Proving the ground-state spin of an eight-site piece of the triangular lattice as the repulsion varies

The sites, with one orbital each, lie on a triangular grid:

   1   2
 3   4   5   6
   7       8

The 12 nearest-neighbour bonds are 1–2, 3–4–5–6, 1–3, 1–4, 2–4, 2–5, 3–7, 4–7, 5–8 and 6–8. The Hamiltonian is H = −t Σ hᵢⱼ + U Σ nᵢ↑nᵢ↓, where hᵢⱼ = Σσ (c†ᵢσ cⱼσ + h.c.) hops along a bond. Here t = 1, so energies are in units of t.

E(S) is the finite model's lowest energy with 10 electrons and total spin S. Which spin is lowest at each point of 0.25 ≤ U ≤ 6?

Lower bounds are rounded down, intervals where the spin is proved are rounded inwards, and those that contain a crossing outwards. Percentages come from the printed intervals.

The one-electron levels are −3.324, −1.925, −0.673, 0.188, 1, 1.221, 1.541 and 1.972, so 10 free electrons close a shell below a gap of 0.221. Values on a grid prove nothing in between, but each E is a minimum of functions linear in U, and so is concave. It therefore lies above the chord through any two lower bounds, between their points, and below the straight line ⟨H(U)⟩ of any one trial state, whose slope is that state's number of doubly occupied sites. The lower bounds below come from verified Cholesky factorizations (the numbers of multiplets are 1176 for S = 0 and 1512 for S = 1; 11 s in all), and the lines from the lowest state at each point, rounded upwards.

U | E(0) ≥ | line above E(0) | E(1) ≥ | line above E(1) | other spins ≥
0.25 | −8.6247 | −9.462 + 3.35U | −8.5020 | −9.2425 + 2.9624U | −7.2378
0.6 | −7.4672 | −9.4251 + 3.2633U | −7.4773 | −9.213 + 2.893U | −6.3290
1 | −6.2859 | −9.1193 + 2.8336U | −6.3362 | −9.1485 + 2.8125U | −5.3067
2 | −3.5829 | −8.7471 + 2.5822U | −3.6228 | −8.8575 + 2.6174U | −2.8312
2.5 | −2.3163 | −8.5365 + 2.4882U | −2.3363 | −8.6623 + 2.5305U | −1.6362
3 | −1.0914 | −8.334 + 2.4143U | −1.0906 | −8.4523 + 2.454U | −0.4677
3.4 | −0.1357 | −8.1792 + 2.3658U | −0.1200 | −8.2816 + 2.4006U | 0.4498
4 | 1.2652 | −7.9597 + 2.3063U | 1.2993 | −8.0316 + 2.3328U | 1.8010
4.8 | 3.0846 | −7.692 + 2.2452U | 3.1359 | −7.7221 + 2.2621U | 3.5638
6 | 5.7373 | −7.3452 + 2.1805U | 5.8026 | −7.3233 + 2.1877U | 6.1466

The lines above E(0) from U = 4.8 and 6 meet at U ≈ 5.3601, at a height of 4.3425. The nearest rival chord, under E(1), is at 4.3806 there and clears both ends too, so S = 0 on that whole interval. Between U = 0.25 and 0.6, the chord under E(1) minus the line −9.462 + 3.35U above E(0) goes from 0.1225 to −0.0253, which gives S = 0 from 0.25 up to 0.540. Between U = 2 and 1, the chord under E(0) minus the line −8.8575 + 2.6174U above E(1) goes from 0.0398 to −0.0458, which gives S = 1 from 2 down to 1.54. The points were chosen one at a time, each near the middle of a long stretch that was still open. Using every interval's chords and the lines from its two ends, they decide this much:

point added | proved | share of the range left open
0.25 and 6 | S = 0 on (0.25, 0.39) and (5.79, 6) | 94%
4 | S = 0 on (0.25, 0.41), (3.9, 4.61) and (5.09, 6) | 69%
2 | S = 0 on (0.25, 0.46), (3.79, 4.61) and (5.09, 6); S = 1 on (1.85, 2.2) | 60%
3 | S = 0 on (0.25, 0.46), (3, 3.02), (3.6, 4.61) and (5.09, 6); S = 1 on (1.85, 2.31) | 55%
1 | S = 0 on (0.25, 0.51), (3, 3.02), (3.6, 4.61) and (5.09, 6); S = 1 on (0.84, 1.45) and (1.54, 2.31) | 38%
2.5 | S = 0 on (0.25, 0.51), (3, 3.02), (3.6, 4.61) and (5.09, 6); S = 1 on (0.84, 1.45) and (1.54, 2.74) | 30%
3.4 | S = 0 on (0.25, 0.51), (3, 4.61) and (5.09, 6); S = 1 on (0.84, 1.45) and (1.54, 2.74) | 20%
4.8 | S = 0 on (0.25, 0.51) and (3, 6); S = 1 on (0.84, 1.45) and (1.54, 2.74) | 12%
0.6 | S = 0 on (0.25, 0.56) and (3, 6); S = 1 on (0.58, 1.45) and (1.54, 2.74) | 6.4%

The singlet and the triplet cross somewhere in 0.56 ≤ U ≤ 0.58. At U = 0.6 their lines' slopes are 3.2633 and 2.893, so raising U favours the triplet. The triplet and the singlet cross somewhere in 2.74 ≤ U ≤ 3.00. At U = 3 their lines' slopes are 2.454 and 2.4143, so raising U favours the singlet.